Rotational levels of ¹²C¹⁹F⁻ up to J = 60

For the ³Σ⁻ state of ¹²C¹⁹F⁻, with electron spin ignored, let ρ = r/(1.458 Å) > 0 be the scaled bond length and z = 1 − 1/ρ. At rotational quantum number J, in cm⁻¹,

H_J = 1.078(−d²/dρ² + J(J + 1)/ρ²) + V, V = 140800z² − 173000z³ + 18000z⁴ − 6000z⁵ + 940000z⁶.

The constant B = 1.078 belongs to the reduced mass 7.3546 u. V was fitted to CCSD(T)/def2-TZVPPD energies from 1.24 to 1.89 Å (rms error 3 cm⁻¹ about its unrounded minimum) and made to keep a single well outside that range; the rounded numbers define H_J.

Bound the lowest eigenvalue E(J) for J ≤ 60, and the rotational constant B₀ = 1.078⟨1/ρ²⟩ of the J = 0 state. All claims are about this model, not about experiment.

Bounds, including the coefficients of linear ones, the range of B₀'s percentage change and any figure marked "at least", are rounded outwards (lower ones down, upper ones up). Gaps and percentages come from the printed numbers.

By Sturm's theorem V ≥ 96550(z − 0.00045)² − 0.07 for all z < 1. The right side is Kratzer's potential, 96550/ρ² − 193013.1/ρ + 96463.05. Its 1/ρ² term joins the centrifugal one, leaving a Coulomb problem at any J. With g = 96550/1.078 = 89564.0074 and n = ½ + √(g + (J + ½)²),

E(J) ≥ 96550·0.99955²·(1 − g/n²) − 0.07.

At J = 0, n = 299.772881 and E ≥ 321.7; at J = 60, n = 305.826477 and E ≥ 4090.1. The curve 95000(z + 0.002)² − 2, also under V and with its own g = 88126.1596, gives a lower bound β on the next level when n is raised by 1.

Trial functions ρ^p exp(−bρ) have rational moments. For J = 0 take p = 361.9 and b = 360, so that (723.8 − k)⟨zᵏ⁺¹⟩ = (3.8 − 2k)⟨zᵏ⟩ + k⟨zᵏ⁻¹⟩ and ⟨z⟩ = 0.00525, ⟨z²⟩ = 0.00139658, ⟨z³⟩ = 1.416×10⁻⁵, ⟨z⁴⟩ = 5.77×10⁻⁶, ⟨z⁵⟩ = 4.50×10⁻⁸ and ⟨z⁶⟩ = 3.97×10⁻⁸. The kinetic energy is 1.078·360²/722.8 = 193.288 and ⟨V⟩ = 196.639 − 2.450 + 0.104 − 0.0003 + 0.037. The sum ε, rounded up below, is an upper bound, and with the variance σ² Temple's lower bound is ε − σ²/(β − ε).

J | Kratzer's bound | p | b | ε | σ² | β | Temple's bound
0 | 321.7 | 361.9 | 360 | 387.62 | 479 | 954.9 | 386.77
15 | 578.2 | 360.6 | 358 | 643.48 | 478 | 1210 | 642.62
30 | 1308.1 | 357.5 | 353 | 1373.75 | 473 | 1936 | 1372.90
45 | 2489.9 | 353.6 | 346 | 2562.97 | 453 | 3111.2 | 2562.13
60 | 4090.1 | 346.9 | 335 | 4185.34 | 435 | 4701.6 | 4184.48

At J = 60 the gap between the bounds, relative to the rotational energy 3798, is 2.5% with Kratzer's curve (200 ms) and 0.023% with Temple's (70 ms, given β). Mixing in the powers ρ^(p−2) to ρ^(p+2) gives [4185.1284, 4185.1301], or 4.5×10⁻⁵% (4 ms, given β, p and b), and with ρ^(p−4) to ρ^(p+4) the gap is 7.9×10⁻⁸% (6 ms). Those nine functions give 387.413562 ≤ E(0) ≤ 387.413565, 643.266761 ≤ E(15) ≤ 643.266763, 1373.538884 ≤ E(30) ≤ 1373.538887, 2562.758373 ≤ E(45) ≤ 2562.758375 and 4185.129885 ≤ E(60) ≤ 4185.129888.

H_J is linear in λ = J(J + 1), so E is a minimum of linear functions and concave in λ. It lies above the chord from λ = 0 to 3660, and below the line given by the J = 0 trial function, whose ⟨1/ρ²⟩ is 720²/(723.8·722.8). For all 61 values of J at once,

387.413 + 1.03762λ ≤ E(J) ≤ 387.62 + 1.06819λ.

At J = 30 (λ = 930) this reads 1352.3996 ≤ E ≤ 1381.0367. The chord loses 21 there, against 65 for Kratzer's curve.

B₀ is the slope at λ = 0, so it lies between the slopes of the chords on either side. The operator is just as well defined for the unphysical λ = ±¼. Thirteen functions give E ≥ 387.14655457 at λ = −¼, E ≤ 387.41356410 at 0 and E ≥ 387.68057258 at ¼, so 1.0680339 ≤ B₀ ≤ 1.0680382. Zero-point motion thus changes the rotational constant of ¹²C¹⁹F⁻ by −0.9245% to −0.9241%. Dunham's first-order estimate, with ω = 2√(1.078·140800) and a₁ = −173000/140800 − 2, is B + 3B²(1 + a₁)/ω = 1.06802832, too low by at least 5.5×10⁻⁶.

Concavity also makes the rigid rotor E(0) + B₀λ an upper bound. Its certified excess, beside the usual centrifugal estimate (1.078²/140800)λ², is:

J | excess | estimate
15 | [0.4749, 0.4760] | 0.47540
30 | [7.1462, 7.1503] | 7.13840
45 | [35.4853, 35.4943] | 35.365
60 | [111.287, 111.304] | 110.560

At J = 60 the estimate is too low by at least 0.72.

Gaps and ratios use the printed bounds unless stated. Intermediate decimals and uncertified values are each rounded from full precision.